A particle in a wavy disc with the harmonics 1 and 4

A hard wall follows (ρ cos t, ρ sin t), with ρ = 1 + 0.3 cos t + 0.1 cos 4t. Bound the lowest eigenvalue λ of the continuum −∇² inside.

Bounds, including those on the sums u and v, are rounded outwards (lower ones down, upper ones up). Percentages come from the printed bounds.

The area is 1.05π, so Faber–Krahn gives λ ≥ 5.507. In polar coordinates, these two sums solve −∇²ψ = k²ψ exactly, for k = 2.35 and 2.43:

u = J₀(2.35r) + 0.75 J₁(2.35r) cos θ + 0.1 J₂(2.35r) cos 2θ − 0.32 J₃(2.35r) cos 3θ + 3 J₄(2.35r) cos 4θ − 6.3 J₅(2.35r) cos 5θ + 18 J₆(2.35r) cos 6θ − 42 J₇(2.35r) cos 7θ
v = J₀(2.43r) + 0.83 J₁(2.43r) cos θ + 0.1 J₂(2.43r) cos 2θ − 0.37 J₃(2.43r) cos 3θ + 2.8 J₄(2.43r) cos 4θ − 5.7 J₅(2.43r) cos 5θ + 15 J₆(2.43r) cos 6θ − 36 J₇(2.43r) cos 7θ

Along the part of the wall that symmetry doesn't repeat, with each term rounded to three decimals and left out if that gives zero:

t | r | u on the wall | v on the wall
0° | 1.400 | −0.342 + 0.169 + 0.048 − 0.114 + 0.518 − 0.397 + 0.333 − 0.192 = 0.023 | −0.365 + 0.148 + 0.047 − 0.138 + 0.531 − 0.410 + 0.330 − 0.203 = −0.060
15° | 1.340 | −0.306 + 0.204 + 0.042 − 0.076 + 0.229 − 0.086 + 0.038 = 0.045 | −0.334 + 0.191 + 0.042 − 0.092 + 0.235 − 0.089 + 0.040 = −0.007
30° | 1.210 | −0.202 + 0.257 + 0.024 − 0.168 + 0.187 − 0.154 + 0.066 = 0.010 | −0.239 + 0.260 + 0.024 − 0.174 + 0.195 − 0.153 + 0.070 = −0.017
45° | 1.112 | −0.103 + 0.248 + 0.054 − 0.256 + 0.106 − 0.031 = 0.018 | −0.144 + 0.259 + 0.067 − 0.267 + 0.111 − 0.033 = −0.007
60° | 1.100 | −0.090 + 0.178 − 0.023 + 0.074 − 0.124 − 0.071 + 0.091 − 0.020 = 0.015 | −0.130 + 0.187 − 0.023 + 0.092 − 0.129 − 0.075 + 0.092 − 0.022 = −0.008
75° | 1.128 | −0.120 + 0.089 − 0.040 + 0.055 + 0.134 − 0.154 + 0.046 = 0.010 | −0.160 + 0.092 − 0.041 + 0.068 + 0.139 − 0.161 + 0.049 = −0.014
90° | 1.100 | −0.090 − 0.046 + 0.247 − 0.091 = 0.020 | −0.130 − 0.047 + 0.257 − 0.092 = −0.012
105° | 0.972 | 0.064 − 0.105 − 0.036 − 0.040 + 0.082 + 0.079 − 0.017 = 0.027 | 0.022 − 0.113 − 0.037 − 0.050 + 0.085 + 0.083 − 0.019 = −0.029
120° | 0.800 | 0.293 − 0.218 − 0.016 − 0.035 − 0.041 + 0.017 + 0.015 + 0.002 = 0.017 | 0.256 − 0.241 − 0.017 − 0.044 − 0.043 + 0.018 + 0.015 + 0.003 = −0.053
135° | 0.688 | 0.446 − 0.303 − 0.017 − 0.047 − 0.011 + 0.001 = 0.069 | 0.414 − 0.338 − 0.021 − 0.049 − 0.012 + 0.001 = −0.005
150° | 0.690 | 0.443 − 0.372 + 0.013 − 0.024 − 0.014 − 0.006 − 0.002 = 0.038 | 0.411 − 0.414 + 0.014 − 0.025 − 0.015 − 0.007 − 0.002 = −0.038
165° | 0.760 | 0.348 − 0.421 + 0.026 + 0.022 + 0.034 + 0.007 − 0.001 = 0.015 | 0.312 − 0.466 + 0.027 + 0.028 + 0.036 + 0.007 − 0.001 = −0.057
180° | 0.800 | 0.293 − 0.436 + 0.033 + 0.035 + 0.082 + 0.033 + 0.015 + 0.005 = 0.060 | 0.256 − 0.481 + 0.034 + 0.044 + 0.086 + 0.035 + 0.015 + 0.005 = −0.006

A fine grid with a bound on the second derivative proves u ≥ 0.0063 and v ≤ −0.0031 on the whole wall. As v(0) = 1, a nodal domain of v lies inside, so λ ≤ 2.43² = 5.9049. If u were negative somewhere inside, that nodal domain would have the level 2.35², and so by Faber–Krahn an area of at least 1.047π. For r ≤ 0.1, |Jₘ(x)| ≤ (x/2)ᵐ/m! gives u ≥ J₀(0.235) − 0.089 > 0. The remaining area 1.04π is too small. So u is positive, and by Barta λ ≥ 2.35² = 5.5225. Linear programs for the coefficients, which must leave a margin for the gaps in the grid, give:

highest order | lower | upper | gap/upper | time
0 | 2.95 | none found | – | 0.1 s
1 | 4.47 | 6.80 | 34% | 0.2 s
2 | 4.60 | 6.79 | 32% | 0.3 s
4 | 5.29 | 6.10 | 13% | 0.6 s
7 | 5.60 | 5.87 | 4.6% | 0.8 s
11 | 5.64 | 5.82 | 3.1% | 1.0 s
17 | 5.686 | 5.780 | 1.6% | 1.4 s

The best lower bound, 5.686, beats Faber–Krahn by 3.3%.